Ground state of 6 logarithmic charges on the interval (−1, 3) beside 3 fixed charges

6 classical unit charges move on the interval (−1, 3), with the pair energy −ln|x − x′|. Each also has the energy U(x) = −ln|x + 1| − 2 ln|x| − 3 ln|x − 3|, from a charge 1 fixed at −1, a charge 2 fixed at 0 and a charge 3 fixed at 3. Find the lowest energy E₀, and how many charges lie on each side of 0.

Bounds, including the cost of any other n, are rounded outwards (lower ones down, upper ones up). Gaps come from the printed bounds.

With the order fixed, and the number n of charges left of 0, every term is convex, so the energy lies above its tangent plane and a stationary point is that sector's minimum. Following Stieltjes, let y = Π(x − x_i). The force on x_i from the other mobile charges is y″/(2y′), and must equal U′ = −1/(x + 1) − 2/x − 3/(x − 3). So (x³ − 2x² − 3x)y″ + (12x² − 8x − 12)y′ vanishes at all 6 zeros of y, and is a multiple of y. The leading power fixes the factor as 102x + λ, with λ still free.

Moving 102xy to the left leaves a tridiagonal eigenvalue problem for λ:
1 ↦ −102x
x ↦ −90x² − 8x − 12
x² ↦ −76x³ − 20x² − 30x
x³ ↦ −60x⁴ − 36x³ − 54x²
x⁴ ↦ −42x⁵ − 56x⁴ − 84x³
x⁵ ↦ −22x⁶ − 80x⁵ − 120x⁴
x⁶ ↦ −108x⁶ − 162x⁵
The leading minors of λ minus this matrix, by the three-term recursion, are
λ
λ² + 8λ − 1224
λ³ + 28λ² − 3764λ − 24480
λ⁴ + 64λ³ − 6860λ² − 192816λ + 4142016
λ⁵ + 120λ⁴ − 8316λ³ − 718096λ² + 12314880λ + 355332096
λ⁶ + 200λ⁵ − 3756λ⁴ − 1705936λ³ − 10558400λ² + 2312315136λ + 7550807040
λ⁷ + 308λ⁶ + 14280λ⁵ − 2539264λ⁴ − 165161264λ³ + 3731302080λ² + 213390609408λ − 450916429824

The last has 7 real roots. Each gives a y with a different n, as isolating its zeros in interval arithmetic shows, so every sector is covered. Σx and E use the unrounded zeros.
λ | Σx | zeros | n | E, at least
−184.558 | −3.48 | −0.953, −0.847, −0.695, −0.512, −0.322, −0.15 | 6 | 9.8567
−128.795 | −0.945 | −0.943, −0.814, −0.631, −0.416, −0.202, 2.061 | 5 | −2.5246
−79.679 | 1.287 | −0.929, −0.77, −0.544, −0.285, 1.56, 2.255 | 4 | −10.8449
−36.636 | 3.244 | −0.91, −0.707, −0.415, 1.127, 1.787, 2.361 | 3 | −15.6063
2.047 | 5.002 | −0.88, −0.603, 0.769, 1.361, 1.925, 2.43 | 2 | −17.152605
39.756 | 6.716 | −0.822, 0.506, 1, 1.521, 2.027, 2.483 | 1 | −15.5809
79.865 | 8.539 | 0.338, 0.727, 1.178, 1.653, 2.114, 2.529 | 0 | −10.6003
Each sector attains its E, so −17.152605 ≤ E₀ ≤ −17.152604, with n = 2. Any other n costs at least 1.5 more. For n = 2, y ≈ x⁶ − 5.002x⁵ + 5.914x⁴ + 4.282x³ − 8.681x² − 0.4429x + 2.597.

Cluster bounds, for comparison. Averaging over all subsets of m charges, E is 30/(m(m − 1)) times the mean energy of a subset in the weaker field tU, with t = (m − 1)/5. The same equation gives a subset's minimum. The last column is the gap per pair, relative to the unit coupling.
m | t | best positions | minimum | factor | lower bound | gap
2 | 1/5 | −0.802, 2.027 | −1.91680 | 15 | −28.752 | 77%
3 | 2/5 | −0.814, 1.077, 2.268 | −4.59725 | 5 | −22.987 | 39%
4 | 3/5 | −0.818, 0.748, 1.599, 2.378 | −7.82505 | 5/2 | −19.563 | 16%
5 | 4/5 | −0.882, −0.562, 0.972, 1.715, 2.369 | −12.06615 | 3/2 | −18.100 | 6.3%